Three to six bosons with a Gaussian well and Coulomb repulsion in two dimensions: energy bounds

N bosons move in the two-dimensional continuum at zero total momentum, with H = Σpᵢ²/2m + Σv(rᵢⱼ) and
v(r) = −10 exp(−r²) + 0.5/r.
Units are ħ = m = 1. Bound the ground-state energy E for N = 3 to 6, and decide which clusters are stable.

Bounds and ranges are rounded outwards (lower ends down, upper ends up), with pair levels and h's gap to the continuum rounded down, and ⟨h⟩ and its terms up. Percentages come from the printed numbers, and those after ≤ are rounded up.

Pair bounds. E is at least the number of pairs times the lowest level of h = −a∇² + v. Dropping each pair's overall motion gives a = 1/(N − 1); the Hall–Post identity Σ(pᵢ − pⱼ)² = NΣpᵢ² − (Σpᵢ)² drops nothing and gives a = 2/N. From above, exp(−Σrᵢⱼ²/2Ns) gives each pair ⟨h⟩ = a/2s − 10/(1 + 2s) + 0.5 √(π/2)/√s. Percentages are gaps to the best upper bound, relative to its size.

N = 3. With a = 0.5, E ≥ 3 × (−4.5286) = −13.5858 (10%); with a ≈ 0.6667, E ≥ 3 × (−4.1231) = −12.3693 (0.24%, 0.02 s). At s = 0.225, E ≤ 3 × (1.482 − 5.575) = −12.279; a function of Σrᵢⱼ² reaches −12.307.

N = 4. With a ≈ 0.3333, E ≥ 6 × (−5.024) = −30.144 (11%); with a = 0.5, E ≥ 6 × (−4.529) = −27.174 (0.42%, 0.02 s). At s = 0.193, E ≤ 6 × (1.296 − 5.788) = −26.952; a function of Σrᵢⱼ² reaches −26.984.

N = 5. With a = 0.25, E ≥ 10 × (−5.323) = −53.230 (11%); with a = 0.4, E ≥ 10 × (−4.812) = −48.120 (0.56%, 0.01 s). At s = 0.173, E ≤ 10 × (1.157 − 5.922) = −47.650; a function of Σrᵢⱼ² reaches −47.699.

N = 6. With a = 0.2, E ≥ 15 × (−5.529) = −82.935 (11%); with a ≈ 0.3333, E ≥ 15 × (−5.024) = −75.360 (0.74%, 0.02 s). At s = 0.159, E ≤ 15 × (1.049 − 6.015) = −74.490; a function of Σrᵢⱼ² reaches −74.560.

Upper bounds from sums of K Gaussians exp(−Σcᵢⱼrᵢⱼ²), symmetrized as needed:
system | K | E ≤ | gap to the best lower bound | time
N = 3 | 1 | −12.281 | 0.72% | 0.02 s
N = 3 | 4 | −12.339 | 0.25% | 0.1 s
N = 3 | 12 | −12.340 | 0.24% | 0.3 s
N = 3 | 32 | −12.340 | 0.24% | 2.1 s
N = 4 | 1 | −26.95 | 0.83% | 0.02 s
N = 4 | 4 | −27.06 | 0.42% | 0.3 s
N = 4 | 10 | −27.06 | 0.42% | 1.7 s
N = 4 | 24 | −27.06 | 0.42% | 6.7 s
N = 5 | 1 | −47.66 | 0.96% | 0.02 s
N = 5 | 2 | −47.83 | 0.61% | 0.4 s
N = 5 | 6 | −47.85 | 0.56% | 4.4 s
N = 5 | 14 | −47.85 | 0.56% | 24 s
N = 6 | 1 | −74.51 | 1.1% | 0.1 s
N = 6 | 2 | −74.78 | 0.78% | 5.8 s
N = 6 | 4 | −74.81 | 0.74% | 23 s
N = 6 | 7 | −74.81 | 0.74% | 74 s
Temple's inequality is not used, as it needs ⟨H²⟩, which for this potential and these states diverges.

Uncertified moments, in h's lowest level / in the last trial state:
N | ⟨T⟩ | rms r | R: probability of r < R
3 | 4.469 / 4.461 | 0.6765 / 0.6744 | 0.23: 0.103 / 0.106; 0.55: 0.493 / 0.492; 1.2: 0.954 / 0.956
4 | 7.978 / 7.887 | 0.6213 / 0.6209 | 0.21: 0.096 / 0.102; 0.52: 0.505 / 0.504; 1.1: 0.957 / 0.957
5 | 12.08 / 11.80 | 0.5853 / 0.5866 | 0.21: 0.103 / 0.112; 0.49: 0.499 / 0.499; 1: 0.949 / 0.947
6 | 16.69 / 16.11 | 0.5596 / 0.5621 | 0.2: 0.098 / 0.110; 0.47: 0.496 / 0.498; 0.95: 0.949 / 0.945
Dividing ⟨h⟩'s excess by h's even-parity gap bounds the chance that a pair is outside that level: (−4.11333 + 4.1231)/4.1230 ≤ 0.24% for N = 3, (−4.5100 + 4.529)/4.519 ≤ 0.43% for N = 4, (−4.7850 + 4.812)/4.453 ≤ 0.61% for N = 5 and (−4.9873 + 5.024)/4.304 ≤ 0.86% for N = 6.

Results. Two particles have energy in [−3.4750, −3.4749]. For N = 3, −12.3693 ≤ E ≤ −12.340: it is 8.865 to 8.895 below its lowest break-up threshold. For N = 4, −27.174 ≤ E ≤ −27.06: it is 14.69 to 14.84 below its lowest break-up threshold. For N = 5, −48.120 ≤ E ≤ −47.85: it is 20.67 to 21.06 below its lowest break-up threshold. For N = 6, −75.360 ≤ E ≤ −74.81: it is 26.69 to 27.51 below its lowest break-up threshold.